Exact dimer ground states of a spin-(½, ½, ½, ½, 1) chain with two dimers and a lone spin per cell

Each cell n ∈ ℤ has spins aₙ, bₙ, cₙ, dₙ and fₙ of lengths ½, ½, ½, ½ and 1 (ħ = 1), in that order. With Tₙ = aₙ + bₙ and Uₙ = cₙ + dₙ,

H = D + λV, D = Σₙ [0.5 Tₙ² + 0.5 Uₙ²], V = Σₙ [fₙ·Tₙ₊₁ + cₙ·Tₙ + aₙ·Uₙ + aₙ₊₁·Uₙ].

Singlets on these dimers have energy 0. Bracket the range −λ₋ ≤ λ ≤ λ₊ in which no state is lower.

Bounds are rounded outwards (lower ones down, upper ones up). Percentages come from the printed bounds.

If C is a spin, or a sum of spins, outside a dimer of total spin T, and has length at most ℓ, then −r T²/2 ≤ C·T ≤ ℓ T²/2, with r = 1 for ℓ = ½ and ℓ + 1 otherwise, the triplet being the worst case. H ≥ 0 as long as each dimer's term in D pays for its terms in λV.

For λ > 0, the terms of V, grouped by dimer, obey (fₙ₋₁ + cₙ)·Tₙ ≥ −(5/2) Tₙ²/2 and (aₙ + aₙ₊₁)·Uₙ ≥ −2 Uₙ²/2, so λ₊ ≥ 2/5. H is also the sum of the translates of

0.5 T₂² + 0.5 U₂² + λ[f₁·T₂ + c₂·T₂ + a₂·U₂ + a₃·U₂],

which on f₁…a₃ first turns negative at |λ| = 0.4360 for total spin ½, 0.4360 for 3/2, 0.6153 for 5/2 and 1.5410 for 7/2 (and no sooner for any other), so λ₊ ≥ 0.436.

Any state with ⟨λV⟩ < 0 wins once |λ| > ⟨D⟩/|⟨V⟩|. Trial states that gained little or nothing are left out. As a product state that repeats every cell, couple c₁ with d₁ to a singlet, so that ⟨c₁·d₁⟩ = −3/4; couple f₁ with a₂ + b₂ (spin 1) to a singlet, so that, for example, ⟨f₁·a₂⟩ = −1. Per cell this has ⟨D⟩ = 1 and ⟨V⟩ = −2, so λ₊ ≤ 1/2. The best state of a finite run, with singlets and unpolarized lone spins elsewhere, gives λ₊ ≤ 0.4495 on f₁…d₂ (total spin 0), 0.4464 on f₁…b₃ (1) and 0.4461 on f₁…d₃ (1). Matrix-product states of bond dimension χ give λ₊ ≤ 1.0971/2.4679 ≤ 0.4446 (χ = 8). Sharing each term among its copies in a cluster, equally or optimally, gives these lower bounds on λ₊:

best cluster tried of each length | equal shares | optimized | short of 0.4446 by | time
f₁…a₃ | 0.4360 | 0.4360 | 1.9% | 0.03 s
a₁…c₂ | 0.233 | 0.4360 | 1.9% | 0.05 s
c₁…a₃ | 0.379 | 0.4406 | 0.90% | 0.1 s
b₁…a₃ | 0.379 | 0.4406 | 0.90% | 0.4 s
a₁…a₃ | 0.243 | 0.4412 | 0.76% | 3 s

So 0.4412 ≤ λ₊ ≤ 0.4446. The lower bound comes from the row a₁…a₃, and the upper from the state with χ = 8, by separate certificates that are not printed.

For λ < 0, the terms of −V, grouped by dimer, obey −(fₙ₋₁ + cₙ)·Tₙ ≥ −(3/2) Tₙ²/2 and −(aₙ + aₙ₊₁)·Uₙ ≥ −Uₙ²/2, so λ₋ ≥ 2/3. H is also the sum of the translates of

0.5 T₂² + 0.5 U₂² + λ[f₁·T₂ + c₂·T₂ + a₂·U₂ + a₃·U₂],

which on f₁…a₃ first turns negative at |λ| = 0.7612 for total spin 3/2, 0.7612 for 5/2, 0.7612 for 7/2 and 0.8000 for 9/2 (and no sooner for any other), so λ₋ ≥ 0.761.

As a product state that repeats every cell, point a₁, b₁, c₁, d₁, f₁ up. Per cell this has ⟨D⟩ = 2 and ⟨V⟩ = 5/2, so λ₋ ≤ 4/5. Finite runs give λ₋ ≤ 0.7886 on f₁…b₃ (total spin 3) and 0.7786 on f₁…d₃ (3). Matrix-product states give λ₋ ≤ 1.2211/1.5992 ≤ 0.7636 (χ = 8). Clusters give these lower bounds on λ₋:

best cluster tried of each length | equal shares | optimized | short of 0.7636 by | time
f₁…a₃ | 0.7612 | 0.7612 | 0.31% | 0.03 s
f₁…b₃ | 0.682 | 0.7618 | 0.24% | 0.08 s
d₁…b₃ | 0.682 | 0.7618 | 0.24% | 0.1 s
f₁…d₃ | 0.696 | 0.7620 | 0.21% | 0.6 s
d₁…d₃ | 0.696 | 0.7620 | 0.21% | 4 s

So 0.762 ≤ λ₋ ≤ 0.7636. The lower bound comes from the row f₁…d₃, and the upper from the state with χ = 8, by separate certificates that are not printed.